Spectral gap of a quantum graph with 13 vertices and 19 wires

The wires are AB, BK, CD, CE, EF, FL, GH, GJ, HK of length 1; AG, AI, BC, DJ, DL, EG, FK, HI, IM, JL of length 2. The Hamiltonian is −d²/dx², with ψ continuous and outgoing slopes that add up to zero at each vertex, so λ₁ = 0. Bound the gap λ₂. Which wire's length matters most?

Bounds are rounded outwards (lower ones down, upper ones up). Percentages and ratios come from the printed bounds.

Cutting IM disconnects the graph, so rearrangement compares it only with an interval of the same length 29 (Nicaise): λ₂ ≥ π²/841 ≥ 0.0117.

From above, take ψ linear on each wire, with A = 3, B = 1, C = −3, D = −4, E = −3, F = −3, G = 0, H = 2, I = 8, J = −3, K = 0, L = −4, M = 12.

wire | ℓ | ∫ψ′² | ∫ψ | ∫ψ²
AB | 1 | 4 | 2 | 13/3
AG | 2 | 9/2 | 3 | 6
AI | 2 | 25/2 | 11 | 194/3
BC | 2 | 8 | −2 | 14/3
BK | 1 | 1 | 1/2 | 1/3
CD | 1 | 1 | −7/2 | 37/3
CE | 1 | 0 | −3 | 9
DJ | 2 | 1/2 | −7 | 74/3
DL | 2 | 0 | −8 | 32
EF | 1 | 0 | −3 | 9
EG | 2 | 9/2 | −3 | 6
FK | 2 | 9/2 | −3 | 6
FL | 1 | 1 | −7/2 | 37/3
GH | 1 | 4 | 1 | 4/3
GJ | 1 | 9 | −3/2 | 3
HI | 2 | 18 | 10 | 56
HK | 1 | 4 | 1 | 4/3
IM | 2 | 8 | 20 | 608/3
JL | 2 | 1/2 | −7 | 74/3
all | 29 | 85 | 4 | 1441/3

With its mean removed, λ₂ ≤ 85/(1441/3 − 4²/29) = 7395/41741 ≤ 0.1772.

On all such functions, ∫ψ′² − 0.15∫ψ² has the diagonal (1.75, 2.3, 2.3, 1.75, 2.3, 2.3, 2.7, 2.3, 1.2, 1.75, 2.3, 1.75, 0.4) and the off-diagonals −1.025 for ℓ = 1 and −0.55 for ℓ = 2. Of its pivots 1.75, 1.70, 2.12, 1.25, 1.61, 1.65, 2.13, 1.81, 0.659, 0.412, −4.58, 2.00, 0.077, one is negative, so these functions' gap exceeds 0.15. The rest of a general ψ vanishes at the vertices, adds its energy without a cross term, and costs at least π²/4. By Cauchy–Schwarz, 1/λ₂ ≤ 1/0.15 + 4/π², so λ₂ ≥ 0.1414. Dividing the wires into equal elements, the same two arguments give:

length | nodes | lower | upper | width/upper | time
1 | 23 | 0.1649 | 0.1678 | 1.7% | 2 ms
1/2 | 52 | 0.16528 | 0.16599 | 0.43% | 4 ms
1/4 | 110 | 0.16538 | 0.16556 | 0.11% | 10 ms
1/8 | 226 | 0.165405 | 0.165450 | 0.027% | 40 ms

On a wire of length ℓ, a solution of energy k² is fixed by its end values, which allows an exact count. The number of levels below k² is Σ⌊kℓ/π⌋ plus the number of negative Gaussian pivots of the vertex matrix with diagonal Σ cot kℓ and off-diagonals −1/sin kℓ.

Here every kℓ is below π, so only the pivots count.

k | pivots, A to M | count
0.40671 | 4.21, 4.07, 5.12, 2.97, 3.82, 3.91, 4.97, 4.30, 1.35, 0.206, −88.7, 3.91, 3.6×10⁻⁶ | 1
0.40672 | 4.21, 4.07, 5.12, 2.97, 3.82, 3.91, 4.97, 4.30, 1.35, 0.205, −88.8, 3.91, −7.6×10⁻⁵ | 2

The count alone gives 0.1654130 ≤ λ₂ ≤ 0.1654212, and its lower bound is 14 times the first one.

Shortening a wire cannot lower λ₂. Here each in turn loses a length of 1/2.

wire | trial ψ at its vertices | new λ₂ ≥ | new λ₂ ≤ | change of midpoint
HI | 2, 8 | 0.18032 | 0.18033 | +9.0%
AI | 3, 8 | 0.17815 | 0.17816 | +7.7%
BC | 1, −3 | 0.16969 | 0.16970 | +2.6%
IM | 8, 12 | 0.18585 | 0.18586 | +12%
AG | 3, 0 | 0.16875 | 0.16876 | +2.0%
EG | −3, 0 | 0.16765 | 0.16766 | +1.4%
FK | −3, 0 | 0.16935 | 0.16936 | +2.4%
GJ | 0, −3 | 0.17316 | 0.17317 | +4.7%
AB | 3, 1 | 0.17089 | 0.17090 | +3.3%
GH | 0, 2 | 0.17186 | 0.17187 | +3.9%
HK | 2, 0 | 0.16811 | 0.16813 | +1.6%
BK | 1, 0 | 0.16556 | 0.16557 | +0.09%
CD | −3, −4 | 0.16903 | 0.16904 | +2.2%
DJ | −4, −3 | 0.16823 | 0.16824 | +1.7%
FL | −3, −4 | 0.16899 | 0.16900 | +2.2%
JL | −3, −4 | 0.16829 | 0.16830 | +1.7%
CE | −3, −3 | 0.16688 | 0.16689 | +0.89%
DL | −4, −4 | 0.16874 | 0.16875 | +2.0%
EF | −3, −3 | 0.16697 | 0.16698 | +0.94%

Among these, the largest rise is 12%, for IM.